An SU(N) antiferromagnet on a graph of seven sites and nine bonds

Each site has one of N colours A, B, …, and Pᵢⱼ swaps two sites. Enclose the lowest eigenvalue E₀ of
  (a) H = P₁₂ + P₂₃ + P₂₄ + 4P₃₄ + 2P₃₅ + P₃₆ + P₄₆ + 2P₄₇ + P₅₆, with N = 3
  (b) H = P₁₂ + P₂₃ + P₂₄ + 3P₃₄ + P₃₅ + 2P₃₆ + 2P₄₆ + 2P₄₇ + P₅₆, with N = 4
  (c) H = P₁₂ + 3P₂₃ + 3P₂₄ + 3P₃₄ + 3P₃₅ + P₃₆ + 3P₄₆ + 3P₄₇ + 4P₅₆, with N = 3
  (d) H = 4P₁₂ + P₂₃ + P₂₄ + 4P₃₄ + 2P₃₅ + P₃₆ + 2P₄₆ + P₄₇ + 4P₅₆, with N = 4

Bounds are rounded outwards (lower ones down, upper ones up). Percentages come from the rounded numbers as printed.

(a) Each swap is ±1, so E₀ ≥ −14. A group of sites is classified by Young diagrams of at most N rows, written by their row lengths. The sum of the swaps of a new site with the group equals the content of the new box, its column minus its row (Jucys and Murphy). Too few colours forbid the lowest contents. The swaps of two new sites with a group add up to their two contents minus their own swap, which must be 1 if their boxes share a row and −1 if they share a column. Split H into the left sides of
  P₃₄ + P₃₅ + P₄₆ + P₅₆ ≥ −2: adding 3 and 6 to {4, 5} gives at least 1 − 2 − 1 from (1, 1), −1 + 0 − 1 from (2)
  P₂₃ + P₃₄ + P₃₅ + P₃₆ ≥ −2: site 3's box has content at least 1 − N = −2
  P₂₄ + P₃₄ + P₄₇ ≥ −2: site 4's box has content at least −2
  P₁₂ + P₃₄ + P₄₇ ≥ −3
The shared terms add up: 1 + 1 + 1 + 1 = 4 for P₃₄; 1 + 1 = 2 for P₄₇, P₃₅. So E₀ ≥ −9.

For an upper bound, take the antisymmetric states of colours AB on sites 1 and 2; ABC on sites 3, 4 and 7; BC on sites 5 and 6. A swap is −1 within a group, and between groups its mean is the chance that the two colours agree. So ⟨H⟩ = −1 + 1/3 + 1/3 + 4·(−1) + 2·(1/3) + 1/3 + 1/3 + 2·(−1) − 1 = −6.

Hence −9 ≤ E₀ ≤ −6, a gap of 28% of the trial energy's depth below the spectrum's mean (at 14/3). Numerically (uncertified) E₀ ≈ −7.3697, so the lower bound has 54% of the slack.

(b) Each swap is ±1, so E₀ ≥ −14. Split H into the left sides of
  P₂₃ + P₃₄ + P₃₅ + P₃₆ ≥ −3: site 3's box has content at least −3
  P₂₄ + P₃₄ + P₄₆ + P₄₇ ≥ −3: site 4's box has content at least −3
  P₁₂ + P₃₄ + P₃₆ + P₄₆ + P₄₇ + P₅₆ ≥ −6
Here 1 + 1 + 1 = 3 for P₃₄; 1 + 1 = 2 for P₃₆, P₄₆, P₄₇. So E₀ ≥ −12.

For an upper bound, take the antisymmetric states of colours AB on sites 1 and 2; ABCD on sites 3, 4, 6 and 7; D on site 5. So ⟨H⟩ = −1 + 1/4 + 1/4 + 3·(−1) + 1/4 + 2·(−1) + 2·(−1) + 2·(−1) + 1/4 = −9.

Hence −12 ≤ E₀ ≤ −9, a gap of 24% of the trial energy's depth below the spectrum's mean (at 7/2).

(c) Each swap is ±1, so E₀ ≥ −24. Split H into the left sides of
  P₁₂ + P₂₃ + P₂₄ ≥ −2: site 2's box has content at least −2
  P₃₄ + P₃₅ + P₄₆ + P₅₆ ≥ −2: adding 3 and 6 to {4, 5} gives at least 1 − 2 − 1 from (1, 1), −1 + 0 − 1 from (2)
  P₂₃ + P₃₄ + P₃₅ ≥ −2: site 3's box has content at least −2
  P₂₃ + P₃₄ + P₃₅ + P₃₆ ≥ −2: site 3's box has content at least −2
  2(P₂₄ + P₄₆ + P₄₇) ≥ −4: site 4's box has content at least −2
  P₄₇ + 3P₅₆ ≥ −4
Here 1 + 2 = 3 for P₄₇, P₂₄, P₄₆; 3 + 1 = 4 for P₅₆; 1 + 1 + 1 = 3 for P₂₃, P₃₄, P₃₅. So E₀ ≥ −16.

For an upper bound, take the antisymmetric states of colours A on site 1; ABC on sites 2, 4 and 7; ABC on sites 3, 5 and 6. So ⟨H⟩ = 1/3 + 3·(1/3) + 3·(−1) + 3·(1/3) + 3·(−1) − 1 + 3·(1/3) + 3·(−1) + 4·(−1) = −32/3 ≤ −10.6666.

Hence −16 ≤ E₀ ≤ −10.6666, a gap of 29% of the trial energy's depth below the spectrum's mean (at 8). Numerically E₀ ≈ −13.1129, so the lower bound has 54% of the slack.

(d) Each swap is ±1, so E₀ ≥ −20. Split H into the left sides of
  P₃₄ + P₃₅ + P₄₆ + P₅₆ ≥ −4: adding 3 and 6 to {4, 5} gives at least −2 − 3 + 1 from (1, 1), −1 + 0 − 1 from (2)
  P₂₃ + P₃₄ + P₃₅ + P₃₆ ≥ −3: site 3's box has content at least −3
  P₂₄ + P₃₄ + P₄₆ + P₄₇ ≥ −3: site 4's box has content at least −3
  4P₁₂ + P₃₄ + 3P₅₆ ≥ −8
Here 1 + 1 + 1 + 1 = 4 for P₃₄; 3 + 1 = 4 for P₅₆; 1 + 1 = 2 for P₃₅, P₄₆. So E₀ ≥ −18.

For an upper bound, take the antisymmetric states of colours ABD on sites 1, 2 and 7; ABCD on sites 3, 4, 5 and 6. So ⟨H⟩ = 4·(−1) + 1/4 + 1/4 + 4·(−1) + 2·(−1) − 1 + 2·(−1) + 1/4 + 4·(−1) = −65/4 = −16.25.

Hence −18 ≤ E₀ ≤ −16.25, a gap of 8.2% of the trial energy's depth below the spectrum's mean (at 5).